Hydrogen in a lens-shaped cavity

Hard paraboloids keep an electron to r + z < 1 and r − z < 3, with H = −½∇² − 1/r, in atomic units. Enclose E, the lowest level with L_z = 2, in the 3D continuum.

Bounds are rounded outwards (lower ones down, upper ones up), as are the least and greatest ratios before they are added. Gaps come from the printed numbers.

The cavity runs from z = −1.5 to 0.5, so the free atom gives E ≥ −1/18. The ball of radius 0.5 about the nucleus fits inside, so a local-energy bound in it gives E ≤ 63.17. The ball of radius 2 contains the cavity, so a local-energy bound in it gives E ≥ 3.32750.

With ξ = r + z, η = r − z and ψ = (x + iy)² f(ξ)g(η), r(H − ε)ψ/ψ = α(ξ) + β(η) − 1, where
  αf = −ξf″ − 3f′ − ½εξf,
  βg = −ηg″ − 3g′ − ½εηg.
For positive f and g that vanish at the wall, min α + min β ≥ 1 proves E ≥ ε, and max α + max β ≤ 1 proves E ≤ ε, since (H − ε)ψ/ψ then has one sign (Barta). Put ξ = t in f and η = 3t in g, with derivatives in t from now on. When a quotient's numerator and denominator are expanded in t^j(1 − t)^(n − j), it is a weighted mean of the ratios of their coefficients.

At ε = 7:
  αf = −t f″ − 3f′ − 3.5t f, and a finite α needs f″(1) = −3f′(1),
  f = (1 − t)(6 − 5t + t²) = 6 − 11t + 6t² − t³,
  α = (33 − 36t + 17.5t² − 3.5t³)/(6 − 5t + t²),
  with ratios 33/6 ≈ 5.500, 63/13 ≈ 4.846, 44.5/9 ≈ 4.944, 11/2 ≈ 5.500.
  6βg = −2t g″ − 6g′ − 63t g, and a finite β needs g″(1) = −3g′(1),
  g = (1 − t)(1 + 3t + 2t² − 6t³ + 2t⁴) = 1 + 2t − t² − 8t³ + 8t⁴ − 2t⁵,
  β = (−12 − 59t + 55t² − 266t³ + 378t⁴ − 126t⁵)/[6(1 + 3t + 2t² − 6t³ + 2t⁴)],
  with ratios −12/6 ≈ −2.000, −119/48 ≈ −2.479, −301/144 ≈ −2.090, −575/168 ≈ −3.423, −285/78 ≈ −3.654, −30/12 ≈ −2.500.
Since 4.84 − 3.66 > 1, E ≥ 7.

At ε = 9:
  αf = −t f″ − 3f′ − 4.5t f,
  f = (1 − t)(11 − 7t − t² + t³) = 11 − 18t + 6t² + 2t³ − t⁴,
  α = (54 − 43.5t + 7.5t² + 4.5t³ − 4.5t⁴)/(11 − 7t − t² + t³),
  with ratios 54/11 ≈ 4.909, 172.5/37 ≈ 4.662, 201/44 ≈ 4.568, 105/22 ≈ 4.773, 18/4 ≈ 4.500.
  6βg = −2t g″ − 6g′ − 81t g,
  g = (1 − t)(1 + 5t + 6t² − 4t³ − 9t⁴ + 5t⁵) = 1 + 4t + t² − 10t³ − 5t⁴ + 14t⁵ − 5t⁶,
  β = (−24 − 121t − 145t² + 14t³ − 156t⁴ + 729t⁵ − 405t⁶)/[6(1 + 5t + 6t² − 4t³ − 9t⁴ + 5t⁵)],
  with ratios −24/6 ≈ −4.000, −265/66 ≈ −4.015, −1110/276 ≈ −4.022, −2256/540 ≈ −4.178, −2554/480 ≈ −5.321, −870/180 ≈ −4.833, −108/24 ≈ −4.500.
Since 4.91 − 4.00 < 1, E ≤ 9.

Polynomials fitted to flatten α and β do better, and are checked exactly. Numerical solutions guide the fits and each ε. The ranges are taken at ε ≈ E, and gaps are relative to the rise 8.19 above the free level. Degree 2 gave no enclosure.
degree | range of α | range of β | lower | upper | relative gap | seconds
3 | 0.73 | 2.3 | 7.0 | 12.6 | 0.68 | 0.1
4 | 0.12 | 1.9 | 7.4 | 11.2 | 0.46 | 0.2
6 | 9.3e-4 | 0.11 | 8.08 | 8.19 | 0.013 | 0.1
8 | 4.0e-6 | 0.0025 | 8.1293 | 8.1317 | 2.9e-4 | 0.2
11 | 7.2e-11 | 1.8e-5 | 8.130498 | 8.130516 | 2.2e-6 | 0.2
15 | 5.8e-14 | 2.5e-9 | 8.1305065792 | 8.1305065816 | 2.9e-10 | 0.3
α and β approach the separation constants 4.884 and −3.884 (uncertified).

Varying the limit on r + z:
limit on r + z | lower | upper
0.7 | 11.380565 | 11.380566
0.9 | 8.993177 | 8.993178
1 | 8.130506 | 8.130507
1.4 | 5.831525 | 5.831526